Density-matrix bounds for CH₃BH as the B–C bond stretches, (5e, 6o)

The model geometry is Cs, with these bond lengths in Å: B–C 1.55; B–H1 1.20; C–H2, C–H3 1.10; C–H4 1.10. Angles: H4–C–B 116°, H2–C–B 109°, H1–B–C 127°. Dihedrals: H2–C–B–H1 57°, H4–C–B–H1 180°. From there B–C is set to r = 1.3, 1.55, 1.9, 2.2, 2.6, 3.1 and 3.9 Å, the pieces moving rigidly. At each point H is the Coulomb Hamiltonian of 5 electrons in the 6 natural orbitals of a ²A′ CASSCF/cc-pVDZ solution, with 5 inner orbitals (4 a′, 1 a″) kept full. This finite model is defined by its integrals in double precision, and its lower bounds say nothing about the continuum.

Orbitals at 1.55 Å (Cs labels; main atomic weights; outer means beyond the valence shells):
1 (a′): σ(B–C, C–H4); C 2p 34%, H4 1s 24%, C 2s 20%
2 (a′): σ(B–C, C–H4); C 2p 57%, H4 1s 20%
3 (a′): on B; B 2p 74%, B 2s 20%
4 (a′): σ*(C–H4); H4 1s 52%, C 2p 28%
5 (a′): σ*(B–C); B 2p 31%, C 2p 28%, B 2s 21%, non-valence 10%
6 (a″): partly outer

E(r) is H's lowest doublet eigenvalue, in millihartree (mEh) from −64.808 hartree. The correlation energy will mean its depth below Φ, the high-spin determinant of these orbitals with most weight in that state. How do the lower bounds hold up along this path, and what do they prove about its shape?

Energy bounds are rounded outwards (lower ones down, upper ones up). The gaps and percentages that follow come from the printed numbers, and are rounded up where marked ≤.

⟨H⟩ is linear in the one- and two-electron density matrices (the moments), so its minimum under conditions that every state obeys is a lower bound, here certified in interval arithmetic. The minimizing moments are called the optimum. With annihilators a, occupations n = a†a and their total N, ⟨B†B⟩ ≥ 0 for any linear combination B of monomials aa (D), a†a† (Q) or a†a (G). For aaa (T1) or a†aa (T2), the three-electron terms cancel in ⟨B†B + BB†⟩ ≥ 0. With S_z = S = 1/2, the sum rules are ⟨X(N↑ − 3)⟩ = ⟨X(N↓ − 2)⟩ = ⟨XS₊⟩ = 0 for X = 1 or a†a.

Full CI gives the trial state Ψ (²A′), which is numerically exact, so the gaps below are the lower bounds' own slack.
r | natural occupations | weight of Φ | correlation energy | E ≤
1.3 Å | 1.99 1.98 1.00 0.02 0.01 0.01 | 0.98 | 32.5 | 19.406
1.55 Å | 1.98 1.98 1.00 0.02 0.01 0.01 | 0.98 | 36.1 | −36.175
1.9 Å | 1.98 1.96 1.00 0.03 0.02 0.01 | 0.97 | 43.2 | −9.745
2.2 Å | 1.98 1.92 1.00 0.07 0.02 0.01 | 0.95 | 52.7 | 29.851
2.6 Å | 1.98 1.84 0.99 0.14 0.04 0.02 | 0.88 | 76.6 | 70.643
3.1 Å | 1.98 1.85 1.00 0.08 0.08 0.02 | 0.91 | 58.4 | 83.340
3.9 Å | 1.98 1.85 1.00 0.07 0.07 0.02 | 0.92 | 56.2 | 81.455

Lower bounds, with each gap as a share of the correlation energy:
r | DQ | DQG | DQG+T1 | DQG+T1+T2
1.3 Å | −24.7 (136%) | 17.987 (4.4%) | 19.116 (0.89%) | 19.397 (0.028%)
1.55 Å | −83.2 (130%) | −37.672 (4.1%) | −36.462 (0.80%) | −36.188 (0.036%)
1.9 Å | −63.7 (125%) | −11.330 (3.7%) | −10.068 (0.75%) | −9.766 (0.049%)
2.2 Å | −66.7 (183%) | 28.176 (3.2%) | 29.508 (0.65%) | 29.832 (0.036%)
2.6 Å | −146 (283%) | 69.058 (2.1%) | 70.291 (0.46%) | 70.621 (0.029%)
3.1 Å | −206 (495%) | 82.734 (1.0%) | 83.237 (0.18%) | 83.335 (0.0086%)
3.9 Å | −302 (682%) | 81.374 (0.14%) | 81.442 (0.023%) | 81.454 (≤ 0.0018%)
mean seconds | 0.4 | 0.7 | 1.2 | 6.6

Next is the DQG optimum, uncertified. An eigenvalue is the least value of a condition's mean square over B with coefficients of norm 1 (– if above −10⁻⁵).
r | DQG gap | largest difference from Ψ's occupations | T1 eigenvalue | T2 eigenvalue | gap closed by T1
1.3 Å | 1.419 | 0.0015 | −0.0011 | −0.0021 | 80%
1.55 Å | 1.497 | 0.0013 | −0.0013 | −0.0023 | 81%
1.9 Å | 1.585 | 0.0019 | −0.0018 | −0.0031 | 80%
2.2 Å | 1.675 | 0.0022 | −0.0038 | −0.0057 | 80%
2.6 Å | 1.585 | 0.0021 | −0.0035 | −0.0051 | 78%
3.1 Å | 0.606 | 0.0014 | −0.0021 | −0.0042 | 83%
3.9 Å | 0.081 | 0.0004 | −0.0010 | −0.0020 | 84%

At 1.55 Å, Ψ has the leading weights |221000⟩ 0.981, |111200⟩ 0.0032, |021200⟩ 0.0029 (digits are occupations of that point's natural orbitals, in order). The DQG optimum violates T2, for example on orbitals 1, 2 [σ(B–C, C–H4)], 4 [σ*(C–H4)] and 5 [σ*(B–C)]. Take B₁ = a†₁↓a₄↑a₂↑, B₂ = a†₂↓a₄↑a₁↑ and B₃ = a†₁↓a₅↑a₂↑, with {B₂†, B₃} = 0 (braces are anticommutators).
rounded mean of | Ψ | DQG
{B₁†, B₁} = (1−n₁↓)n₂↑n₄↑ + n₁↓(1−n₂↑)(1−n₄↑) = n₁↓ − n₁↓n₂↑ − n₁↓n₄↑ + n₂↑n₄↑ | 0.0068 | 0.0063
{B₂†, B₂} = n₁↑(1−n₂↓)n₄↑ + (1−n₁↑)n₂↓(1−n₄↑) | 0.0040 | 0.0034
{B₃†, B₃} = (1−n₁↓)n₂↑n₅↑ + n₁↓(1−n₂↑)(1−n₅↑) | 0.0044 | 0.0033
{B₁†, B₂} = −[n₄↑ + (1−n₄↑)]a†₂↑a†₂↓a₁↓a₁↑ = −a†₂↑a†₂↓a₁↓a₁↑ | −0.0040 | −0.0036
{B₁†, B₃} = [(1−n₁↓)n₂↑ − n₁↓(1−n₂↑)]a†₄↑a₅↑ = −(n₁↓ − n₂↑)a†₄↑a₅↑ | 0.0027 | 0.0038
For B = B₁ + B₂ − B₃, the last column gives ⟨B†B + BB†⟩ = 0.0063 + 0.0034 + 0.0033 − 2×0.0036 − 2×0.0038 = −0.0018, against 0.0018 in Ψ. Alone, this 3×3 block gives E ≥ −37.650, closing 1.5% of the gap.

That optimum also violates T1, for example on orbitals 1, 2 [σ(B–C, C–H4)] and 4 [σ*(C–H4)]. Take B₁ = a₄↓a₂↓a₁↑ and B₂ = a₄↓a₁↓a₁↑.
rounded mean of | Ψ | DQG
{B₁†, B₁} = n₁↑n₂↓n₄↓ + (1−n₁↑)(1−n₂↓)(1−n₄↓) = 1 − n₁↑ − n₂↓ − n₄↓ + n₁↑n₂↓ + n₁↑n₄↓ + n₂↓n₄↓ | 0.00418 | 0.00334
{B₂†, B₂} = n₁↑n₁↓n₄↓ + (1−n₁↑)(1−n₁↓)(1−n₄↓) | 0.00381 | 0.00308
{B₁†, B₂} = [n₁↑n₄↓ − (1−n₁↑)(1−n₄↓)]a†₂↓a₁↓ = −(1 − n₁↑ − n₄↓)a†₂↓a₁↓ | 0.00390 | 0.00360
In the last column the cross term's size exceeds the Cauchy–Schwarz limit √(0.00334×0.00308) = 0.00321. For B = B₁ − B₂, ⟨B†B + BB†⟩ = 0.00334 + 0.00308 − 2×0.00360 = −0.00078, against 0.00019 in Ψ. Alone, this 2×2 block gives E ≥ −37.654, closing 1.2% of the gap.

At 2.2 Å, where the DQG gap is largest in mEh, Ψ has the leading weights |221000⟩ 0.948, |201200⟩ 0.024, |021020⟩ 0.0078. The DQG optimum violates T1, for example on orbitals 2 [σ(B–C)], 4 [σ*(B–C)] and 6 [B 2p]. For B = a₆↓a₄↑a₂↑, {B†, B} = n₂↑n₄↑n₆↓ + (1−n₂↑)(1−n₄↑)(1−n₆↓) = 1 − n₂↑ − n₄↑ − n₆↓ + n₂↑n₄↑ + n₂↑n₆↓ + n₄↑n₆↓ has the mean 0.0003 in Ψ, but −0.0008 in that optimum. Alone, this inequality gives E ≥ 28.206, closing 1.8% of the gap.

That optimum also violates T2, for example on orbitals 1 [σ(C–H4)], 2 [σ(B–C)], 4 [σ*(B–C)] and 5 [σ*(C–H4)]. Take B₁ = a†₅↓a₄↑a₁↓ and B₂ = a†₅↓a₅↑a₂↓.
rounded mean of | Ψ | DQG
{B₁†, B₁} = n₁↓n₄↑(1−n₅↓) + (1−n₁↓)(1−n₄↑)n₅↓ = n₅↓ + n₁↓n₄↑ − n₁↓n₅↓ − n₄↑n₅↓ | 0.0424 | 0.0406
{B₂†, B₂} = n₂↓n₅↑(1−n₅↓) + (1−n₂↓)(1−n₅↑)n₅↓ | 0.0011 | −0.0003
{B₁†, B₂} = [(1−n₅↓) + n₅↓]a†₁↓a†₄↑a₅↑a₂↓ = a†₁↓a†₄↑a₅↑a₂↓ | −0.0036 | −0.0056
The last column's −0.0003 for B₂ is already impossible, and the cross term makes it worse. For B = B₁ + 5B₂, ⟨B†B + BB†⟩ = 0.0406 − 25×0.0003 − 10×0.0056 = −0.0229, against 0.0339 in Ψ. Alone, this 2×2 block gives E ≥ 28.179, closing 0.2% of the gap.

At 3.9 Å, Ψ has the leading weights |221000⟩ 0.917, |201200⟩ 0.037, |201020⟩ 0.036. The DQG optimum violates T1, for example on orbitals 1 [σ(C–H4)], 3 [on C], 4 [B 2p] and 6 [σ*(C–H4)]. Take B₁ = a₆↓a₄↓a₃↑ and B₂ = a₆↓a₄↓a₁↑.
rounded mean of | Ψ | DQG
{B₁†, B₁} = n₃↑n₄↓n₆↓ + (1−n₃↑)(1−n₄↓)(1−n₆↓) = 1 − n₃↑ − n₄↓ − n₆↓ + n₃↑n₄↓ + n₃↑n₆↓ + n₄↓n₆↓ | 0.0012 | 0.0013
{B₂†, B₂} = n₁↑n₄↓n₆↓ + (1−n₁↑)(1−n₄↓)(1−n₆↓) | 0.0006 | −0.0001
{B₁†, B₂} = [n₄↓n₆↓ − (1−n₄↓)(1−n₆↓)]a†₃↑a₁↑ = −(1 − n₄↓ − n₆↓)a†₃↑a₁↑ | 0.0005 | 0.0009
The last column's −0.0001 for B₂ is already impossible, and the cross term makes it worse. For B = B₁ − 2B₂, ⟨B†B + BB†⟩ = 0.0013 − 4×0.0001 − 4×0.0009 = −0.0027, against 0.0016 in Ψ. Alone, this 2×2 block gains next to nothing.

One point's lower bound and another's upper bound enclose E(3.9 Å) − E(1.55 Å), which the trial energies put at 117.63.
conditions | at least | at most | width over that
DQG | 81.374 − (−36.175) = 117.549 | 81.455 − (−37.672) = 119.127 | 1.3%
DQG+T1 | 81.442 − (−36.175) = 117.617 | 81.455 − (−36.462) = 117.917 | 0.26%
DQG+T1+T2 | 81.454 − (−36.175) = 117.629 | 81.455 − (−36.188) = 117.643 | 0.012%
DQG proves that 1.55 Å is the lowest of these points in this orbital space, whereas DQ cannot rule out 1.9 Å, 2.2 Å, 2.6 Å, 3.1 Å or 3.9 Å.